Weighted clusters for the SU(4) Heisenberg model on a bond-depleted triangular lattice, J = (1, 1)

SU(4) spins, each with four colours, sit on an infinite triangular lattice with 1/4 of its bonds removed. Its 2D cell has four sites (A1 to A3, B), and A2(1,0) is A2 shifted by (1,0) cells. Each cell's nine bonds form two symmetry classes:
class 1, J₁ = 1: A1–A2, A1–A2(1,0), A1–A3, A1–A3(0,1), A2–A3, A2–A3(−1,1) (making a connected net)
class 2, J₂ = 1: A1–B(0,1), A2–B, A3–B(1,0) (making three-arm stars)
H = Σ J Pᵢⱼ counts each bond once. Pᵢⱼ swaps two sites' colours. Bound the ground-state energy per site, e.

Bounds are rounded outwards (lower ones down, upper ones up). Unless stated otherwise, gaps and percentages come from the printed numbers.

Let p₁, p₂ be the means of ⟨P⟩ over each class. Then e = 1.5 p₁ + 0.75 p₂. The contents of Young diagrams with at most four rows show p₂ ≥ −1 on a bond and 4p₁ + p₂ ≥ −3 on a five-arm star (A1, A2, A3, A2(1,0), A3(0,1), B(0,1)). Multiplying by 0.375 and 0.375 and summing gives e ≥ −1.5000.

Any state bounds e from above. These repeat a unit along the given cell vectors, perhaps with commuting or disjoint gates on top, so that interval arithmetic can evaluate them on the infinite lattice.
optimized unit | repeated by | e ≤
four unentangled spins | (1,0) (0,1) | 10⁻⁶
one 8-site cluster | (1,0) (1,−2) | −0.7643
one 8-site cluster joined by four 2-site gates | (1,0) (1,−2) | −0.7830

For Anderson's cluster bound, spread one cell's total couplings, 6 for p₁ and 3 for p₂, over the matching terms in a cluster, to make an operator W. Averaged over its symmetry copies, ⟨W⟩ = 4e in the ground state, so e ≥ λ/4 for its lowest eigenvalue λ. The weights can be tuned, and other terms added with weights that cancel over equivalent places, since neither changes that average. These are five of 38 clusters tried with tuned weights, each the best trade-off of bound and simplicity in its size range, except III, picked as a weaker contrast:
I, a class-1 bond with three of its seven neighbours: A1, A2, A3, B(0,1), A3(−1,1)
II, a class-1 bond with five of its seven neighbours: A1, A2, A3, B(0,1), A3(−1,1), A3(0,1), A2(1,0)
III, B with its three neighbours and three further sites: B, A2, A1(0,−1), A3(−1,0), A3, A1(−1,0), A2(0,−1)
IV, a class-1 bond with five of its seven neighbours and one further site: A1, A2, A3, B(0,1), A3(−1,1), A3(0,1), A2(1,0), B(1,0)
V, A1 with its five neighbours and four further sites: A1, B(0,1), A3, A2(1,0), B(1,0), A2, A3(0,1), A2(0,1), A3(−1,1), A1(−1,1)

The table has certified lower bounds on e, with the number of free weights in brackets. The gap is from a row's best bound to the best trial state's energy, relative to 1.3455, that state's depth below the infinite-temperature energy 0.5625.
cluster | sites | bonds by class | equal weights | tuned weights | added pair terms | added three-site terms | gap | seconds
I | 5 | 4+2 | −1.7318 | −1.6087 (4) | none free | −1.6087 (5) | 61% | 0.2
II | 7 | 7+2 | −1.5501 | −1.3458 (7) | −1.3309 (12) | −1.3136 (24) | 39% | 0.8
III | 7 | 6+3 | −1.6168 | none free | none free | none free | 62% | 0.1
IV | 8 | 7+4 | −1.4797 | −1.3144 (9) | −1.2600 (17) | −1.2329 (40) | 33% | 2
V | 10 | 10+5 | −1.4281 | −1.2652 (6) | −1.2265 (14) | not run | 33% | 6
On V, tuned weights close 25% of the gap from −1.4281 and added pair terms 6.0%. The 5 sites of I beat the 7 of III by 0.0081.

Number the sites of V from 1 to 10. Each row's terms share its weight evenly.
for | terms | equal weight | mean in a ground state of that W | tuned weight
p₁ | 1–3, 1–4 | 1.2 | −0.529 | 2.43
p₁ | 1–6, 1–7 | 1.2 | −0.788 | 2.2
p₁ | 3–6, 4–7 | 1.2 | −0.846 | 0.53
p₁ | 6–9, 7–8 | 1.2 | −0.336 | 0.76
p₁ | 8–10, 9–10 | 1.2 | −0.913 | 0.08
p₂ | 1–2 | 0.6 | −0.102 | 1.52
p₂ | 2–8, 2–9 | 1.2 | −0.875 | 0.73
p₂ | 3–5, 4–5 | 1.2 | −0.423 | 0.75
Equal weights let p₁ be −0.913 on 8–10 but −0.336 on the equivalent 6–9. Tuning gives these two terms the weights 0.040 and 0.38, and both means become −0.563 in a mixture of the tuned W's lowest states. For the Young diagrams [3,3,2,2], [3,3,3,1], [4,2,2,2], [4,3,2,1], [5,2,2,1], W's lowest levels are −5.0610, −5.0547, −5.0505, −4.9834, −4.7899, and no other sector goes below the least of them. With these rounded weights, interval Cholesky factorization proves W ≥ −5.0611, so e ≥ −1.2653. The table's −1.2652 comes from a separate certificate, with the weights tuned to seven decimals.

That optimum still tells apart operators that the lattice makes equivalent. Added terms equalize the sets (a), (b) and (c) in turn, each the best of up to four tried, using five of the eight further free weights.
set | added terms | mean just before its turn | weight
(a) | P on 1–5 | 0.237 | 0.29
(a) | P on 2–6, 2–7 | −0.219 | −0.26
(a) | P on 2–10 | −0.225 | −0.03
(b) | P on 1–8, 1–9 | 0.216 | 0.23
(b) | P on 3–4 | 0.059 | −0.08
(b) | P on 8–9 | −0.253 | −0.15
(c) | P on 2–3, 2–4 | 0.073 | −0.23
(c) | P on 5–6, 5–7 | 0.357 | 0.23
The eight earlier weights are now 2.76, 2.4, 0.26, 0.55, 0.03, 1.78, 0.64, 0.58. With this rounding, W ≥ −4.9090, so e ≥ −1.2273, a gain of 0.038. With unrounded weights, the three steps bring 46%, 32% and 22% of the gain. The table's −1.2265 comes from a separate certificate, with all 14 free weights tuned to seven decimals.

The best lower bound is the table's entry for V with added pair terms, whose certificate isn't printed. So −1.2265 ≤ e ≤ −0.7830, which is 0.7830 to 1.2265 below the unentangled state's 0.
uncertified mean | optimum of cluster V | best trial state | difference × coefficient in e
p₁ | −0.5477 | −0.2675 | 0.4203
p₂ | −0.5399 | −0.5089 | 0.0233
The last column adds up to 0.4436, which differs from cluster V's gap of 0.4435 owing to rounding.

Retuning cluster IV, without added terms, at other values of J₂ gives these bounds, beside its uncertified means:
J₂ | e ≥ | p₁ | p₂
0.25 | −1.0486 | −0.68 | −0.13
0.5 | −1.1009 | −0.62 | −0.45
0.75 | −1.1991 | −0.58 | −0.58
1.25 | −1.4423 | −0.52 | −0.71
1.5 | −1.5783 | −0.50 | −0.74
2 | −1.8631 | −0.46 | −0.78
Used as a trial state at another J₂, the original ground state has energy e + (0.75 p₂)(J₂ − 1), which can't be below that row's bound. Since e ≤ −0.7830, J₂ = 0.25 gives p₂ ≤ (−1.0486 + 0.7830)/(−0.5625) ≤ 0.473.